Second-order bounds on the dipole moment μ_z of coumarin

Coumarin, C₉H₆O₂, has the SMILES O=c1ccc2ccccc2o1, whose order numbers its heavy atoms. It is held planar, with these (y, z) in Å: O1 (0.94, 3.69), C2 (0.42, 2.60), C3 (−1.01, 2.34), C4 (−1.50, 1.08), C5 (−0.61, −0.06), C6 (−1.04, −1.40), C7 (−0.12, −2.44), C8 (1.25, −2.15), C9 (1.71, −0.83), C10 (0.77, 0.20), O11 (1.25, 1.48). Hydrogens lie on the outer bisectors, with C–H = 1.09 Å. Ĥ is the Coulomb Hamiltonian of 8 of its 12 valence π electrons (68 electrons in all are frozen) in 8 orbitals: π₃² π₄² π₅² π₆² of Hartree–Fock (RHF) in 6-31G, and the lowest 4 of the 5 virtual π combinations closest to the STO-3G space. Its rounded integrals define a finite-basis problem, not the continuum one. Energies are in Eh, with totals counted from E(RHF) = −493.835 Eh. The Fock levels are π₃ −0.501 (30% on O11), π₄ −0.438 (24% on C4), π₅ −0.351 (32% on C9), π₆ −0.328 (19% each on C3 and C5), π₇ 0.121 (25% on C4), π₈ 0.201 (29% on C10), π₉ 0.228 (19% on C9) and π₁₀ 0.340. Percentages are uncertified weights of orbitals on atoms and, below, of vectors in excitations i → a of the RHF determinant (only the largest are listed).

ψ is the lowest of 1764 ¹A′ states (in Cs), and A is the dipole moment μ_z, Σqz over all charges q, about the centre of nuclear charge (in D). Operators are projected on these states. Enclose ⟨A⟩ in ψ with a width quadratic in the error of the trial states φ: configuration interaction truncated by excitation rank. A sharp floor under the second level may be used. Bounds are rounded outwards. Widths are taken from the printed bounds; other table entries, intermediate steps and diagnostics use unrounded values.

As exceptions, shares of the width and ratios quoted in the text come from the printed numbers. The bound s on the sine of φ's angle to ψ is rounded up.

The one-electron matrix of A has the rounded eigenvalues −12.7, −8.5, −5.4, −2.3, 4.7, 5.2, 11.1, 11.6, and the frozen electrons add −10.6. Filling the unrounded ones from either end with 4 pairs gives A₋ = −69 ≤ A ≤ A₊ = 55. The second ¹A′ level (52% π₆ → π₇), rounded down, is β = 0.201. A verified Cholesky factorization of Ĥ − β plus a rank-one term proves that only ψ lies below it (this step needs the whole matrix, and is not timed below). Let E and a be the means in φ, r = (Ĥ − E)φ, σ = ‖r‖ and f = (A − a)φ. By Temple and Eckart, the sine of φ's angle to ψ is at most s = σ/√(σ² + (β − E)²).

For x ⊥ φ, subtracting [Ĥ, |x⟩⟨φ| − |φ⟩⟨x|] from A leaves ⟨A⟩ unchanged since ψ is an eigenstate (the hypervirial theorem). In φ, the mean becomes a′ = a − 2⟨r, x⟩ and the spread ρ = ‖f − Kx‖, where K is Ĥ − E projected off φ. Splitting ψ along and across φ then puts ⟨A⟩ between a′ ∓ 2sρ + s²(A∓ − a′ ∓ 2σ‖x‖), and solving Kx ≈ f removes the term linear in s.

CISDTQ5 has E = −0.0669 and σ = 0.01182, so s = 0.01182/√(0.01182² + 0.2679²) ≈ 0.0441. It has a = −4.955, ‖f‖ = 8.432 and ⟨r, f⟩ = 6.41×10⁻⁵. On f, K has mean 0.38888 and root mean square 0.40752, so the best multiple is x = (0.38888/0.40752²) f = 2.34 f, with ρ = 8.432×√(1 − (0.38888/0.40752)²) ≈ 2.52. With x minimizing ρ among m vectors f, Kf, …:
m | ms | ρ | ‖x‖ | a′ | 2sρ | lower | upper
0 | – | 8.43 | 0 | −4.955 | 0.743 | −5.9 | −4.0
1 | 9 | 2.52 | 19.7 | −4.955 | 0.222 | −5.31 | −4.61
2 | 20 | 1.22 | 22.2 | −4.955 | 0.107 | −5.19 | −4.73
4 | 32 | 0.469 | 23.2 | −4.955 | 0.0413 | −5.13 | −4.79
8 | 48 | 0.0473 | 23.6 | −4.955 | 0.00417 | −5.09 | −4.83
16 | 74 | 0.000623 | 23.6 | −4.955 | 5.49×10⁻⁵ | −5.09 | −4.83

At m = 8 the bounds are −4.955 − 0.00417 − 0.00194×(64.0 + 0.56) and −4.955 + 0.00417 + 0.00194×(60.0 + 0.56). The two terms in ρ are then 3.2% of the width, against 78% at m = 0. The last x is 52% π₆ → π₇, 12% π₅ → π₈ and 9.7% π₆ → π₈, and its largest contributions to a′ − a are 0.00014 (π₄² π₅² π₆² → π₇² π₈ π₉² π₁₀), 0.00012 (π₄² π₅² π₆² → π₇² π₈² π₉ π₁₀) and 6.9×10⁻⁵ (π₃ π₄ π₅² π₆² → π₇ π₈² π₉² π₁₀).

Diagonalization gives −4.9549, from which these errors are counted. Each row uses the first m within 15% of its best width, and the last column divides its width by 0.308, the distance from RHF's −5.263 to the uncertified true −4.955 (A₋ or A₊ marks a bound no better than that):
φ | dimension | σ | s | error of a | of the last a′ | width at m = 0 | m used | lower | upper | relative width
RHF | 1 | 0.227 | 0.749 | −0.31 | 0.14 | 100 | 0 | −56 | 44 | 320
CISD | 153 | 0.0765 | 0.279 | −0.048 | 0.0022 | 20 | 4 | −11 | 1 | 39
CISDT | 569 | 0.0713 | 0.261 | −0.023 | −0.00028 | 18 | 4 | −9.9 | −0.3 | 31
CISDTQ | 1195 | 0.0140 | 0.0521 | −0.00081 | 5.7×10⁻⁵ | 2.2 | 8 | −5.14 | −4.78 | 1.2
CISDTQ5 | 1611 | 0.0118 | 0.0441 | −0.00031 | 1.5×10⁻⁵ | 1.9 | 8 | −5.09 | −4.83 | 0.84
CISDTQ56 | 1747 | 0.00118 | 0.00441 | 6.3×10⁻⁶ | 4.5×10⁻⁷ | 0.17 | 16 | −4.9561 | −4.9536 | 0.0081

For RHF the commutator gains less than 15%. From CISD to CISDTQ56, s falls 63-fold, the plain width 120-fold and the corrected one 4800-fold. The RHF value, −5.26263, is first excluded by CISDTQ, and CISDTQ56 proves that correlation in this space raises ⟨A⟩ by 0.3065 to 0.3091 D. ⟨A⟩ is negative, as CISDT is the first to prove. Of the uncertified shift, 0.308, changes of occupation (chiefly π₄ −0.043, π₅ −0.058, π₆ −0.061, π₇ +0.069 and π₈ +0.049) supply −0.247. The other 0.555 is off-diagonal, A_pq times the density matrix, with its largest terms from π₆–π₇ (2×4.45×0.0309 ≈ 0.28), π₇–π₉ (2×6.59×0.00841 ≈ 0.11) and π₅–π₇ (2×2.42×0.0156 ≈ 0.076).